How much do the electrons of Lr²⁴⁺ repel?

The lawrencium ion Lr²⁴⁺ has 79 electrons and a fixed nucleus, with H = Σᵢ(−½∇ᵢ² − 103/rᵢ) + W (continuum, nonrelativistic, atomic units), where W sums 1/rᵢⱼ over 3081 pairs. Bound ⟨W⟩ and ⟨Σ1/rᵢ⟩ in an exact ground state, of energy E.

Bounds are rounded outwards (lower ones down, upper ones up). The gap and percentages come from the printed numbers.

The Hartree–Fock determinant [Xe] 4f¹⁴ 5d¹⁰ 5f ²F° gives E ≤ −33354. So for any number t, a lower bound L on H + tW gives, in the ground state, t⟨W⟩ ≥ L − E ≥ L + 33354. Smearing the 79 electrons to Gaussians of width s lowers their repulsion, and their difference from a screening charge (charges q shaped like exp(−r²/a²)) has a positive Coulomb energy. Dropping that square gives Onsager's inequality W ≥ Σᵢu(rᵢ) − D, with u(r) = maxₛ[Σq erf(r/√(a² + s²))/r − 1/(√(2π)s)] and D = ΣΣqq′/√(π(a² + a′²)). That leaves independent electrons, whose lowest levels we add up. At t = 0, (q, a) = (3.3, 0.019), (12.5, 0.066), (32.8, 0.19), (30.4, 0.49) gives D ≤ 11040.89 (the unrounded sum of self-energies near 229, 944, 2259, 752 and cross terms near 678, 640, 231, 2300, 867, 2141). At a few radii, with one term for each Gaussian and the smeared electron's self-energy last, adding the terms as rounded:

r | best s | u(r) | screened charge 103 − ru
0.01 | 0.010 | 162 + 210 + 194 + 70 − 40 = 596 | 97.0
0.03 | 0.016 | 100 + 195 + 193 + 70 − 25 = 533 | 87.0
0.1 | 0.034 | 33.0 + 117.9 + 175.9 + 68.9 − 11.7 = 384.0 | 64.6
0.3 | 0.083 | 11.0 + 41.7 + 104.9 + 61.5 − 4.8 = 214.3 | 38.7
1 | 0.34 | 3.30 + 12.50 + 32.79 + 29.86 − 1.17 = 77.28 | 25.7

Lower bounds on the filled levels of −½∇² − 103/r + u are 1s² −4723.78, 2s² −863.13, 2p⁶ −840.93, 3s² −244.78, 3p⁶ −233.23, 3d¹⁰ −211.13, 4s² −82.91, 4p⁶ −77.25, 4d¹⁰ −66.48, 4f¹⁴ −51.36, 5s² −34.80, 5p⁶ −32.29, 5d¹⁰ −27.68, 5f −21.69, so E ≥ −22794.63 − 11040.89 ≥ −33836. That gap, 482 or 1.4% of the upper bound's size, gets divided by t, so t can't be small, while a large t distorts the atom.

The ground state's kinetic energy is |E| (virial theorem), so rescaling it gives the sharper 2|E| − t⟨W⟩ ≤ 2√(|E||L|). As |E| − √(|E||L|) grows with |E| here, 33354 may stand for |E|. The table shows both versions.

t | L | ⟨W⟩, plain | ⟨W⟩, rescaled
−1 | −46468 | ≤ 13114 | ≤ 12030
−0.95 | −45735 | ≤ 13033 | ≤ 12007
−0.7 | −42222 | ≤ 12669 | ≤ 11923
−0.5 | −39604 | ≤ 12500 | ≤ 11964
−0.3 | −37160 | ≤ 12687 | ≤ 12345
−0.2 | −36005 | ≤ 13255 | ≤ 13002
−0.1 | −34897 | ≤ 15430 | ≤ 15256
0.07 | −33122 | ≥ 3314 | ≥ 3320
0.15 | −32338 | ≥ 6773 | ≥ 6825
0.2 | −31865 | ≥ 7445 | ≥ 7529
0.3 | −30961 | ≥ 7976 | ≥ 8125
0.5 | −29377 | ≥ 7954 | ≥ 8206
0.7 | −28141 | ≥ 7447 | ≥ 7763

At t = −0.7, with u and D multiplied by 0.3, (q, a) = (2.6, 0.017), (11.6, 0.055), (33.4, 0.15), (31.1, 0.31) gives 0.3D ≤ 4293.99 (the unrounded sum of self-energies near 47.6, 293, 890, 373 and cross terms near 177, 195, 88.2, 821, 388, 1021) and, per electron, the lower bounds 1s² −5101.74, 2s² −1162.33, 2p⁶ −1154.57, 3s² −466.93, 3p⁶ −462.41, 3d¹⁰ −453.83, 4s² −242.76, 4p⁶ −240.13, 4d¹⁰ −235.18, 4f¹⁴ −228.45, 5s² −147.88, 5p⁶ −146.37, 5d¹⁰ −143.56, 5f −139.85, so H + tW ≥ −37928.01 − 4293.99 ≥ −42222. Hence ⟨W⟩ ≤ 2(33354 − √(33354 × 42222))/(−0.7) ≤ 11923.

At t = 0.5, with u and D multiplied by 1.5, (q, a) = (4.5, 0.023), (17.6, 0.09), (34.5, 0.31), (14.4, 1.1) gives 1.5D ≤ 11693.22 (the unrounded sum of self-energies near 527, 2060, 2298, 113 and cross terms near 1443, 845, 99.7, 3184, 389, 736) and, per electron, the lower bounds 1s² −4557.41, 2s² −741.89, 2p⁶ −711.44, 3s² −165.31, 3p⁶ −150.79, 3d¹⁰ −123.13, 4s² −30.31, 4p⁶ −24.35, 4d¹⁰ −13.44, 5s² −2.29, 5p⁶ −0.65, 25 at the edge of the continuum −0.01, so H + tW ≥ −17683.75 − 11693.22 ≥ −29377. Hence ⟨W⟩ ≥ 2(33354 − √(33354 × 29377))/0.5 ≥ 8206.

So 8206 ≤ ⟨W⟩ ≤ 11923, around the determinant's 10681. The width is 35% of that value and 7.7 times the energy gap, and rescaling removed 18% of the plain interval. The virial theorem also gives 103⟨Σ1/rᵢ⟩ = ⟨W⟩ + 2|E|, so ⟨Σ1/rᵢ⟩ is between (8206 + 66708)/103 ≥ 727 and (11923 + 67672)/103 ≤ 773. The determinant has 2 × 102.4 + 2 × 24.4 + 6 × 24.5 + 2 × 9.7 + 6 × 9.7 + 10 × 9.7 + 2 × 4.5 + 6 × 4.5 + 10 × 4.3 + 14 × 4.1 + 2 × 2.3 + 6 × 2.2 + 10 × 2.0 + 1 × 1.8 ≈ 751, subshell by subshell. The ratio of repulsion to nuclear attraction, ⟨W⟩/(⟨W⟩ + 2|E|), lies between 0.108 and 0.152.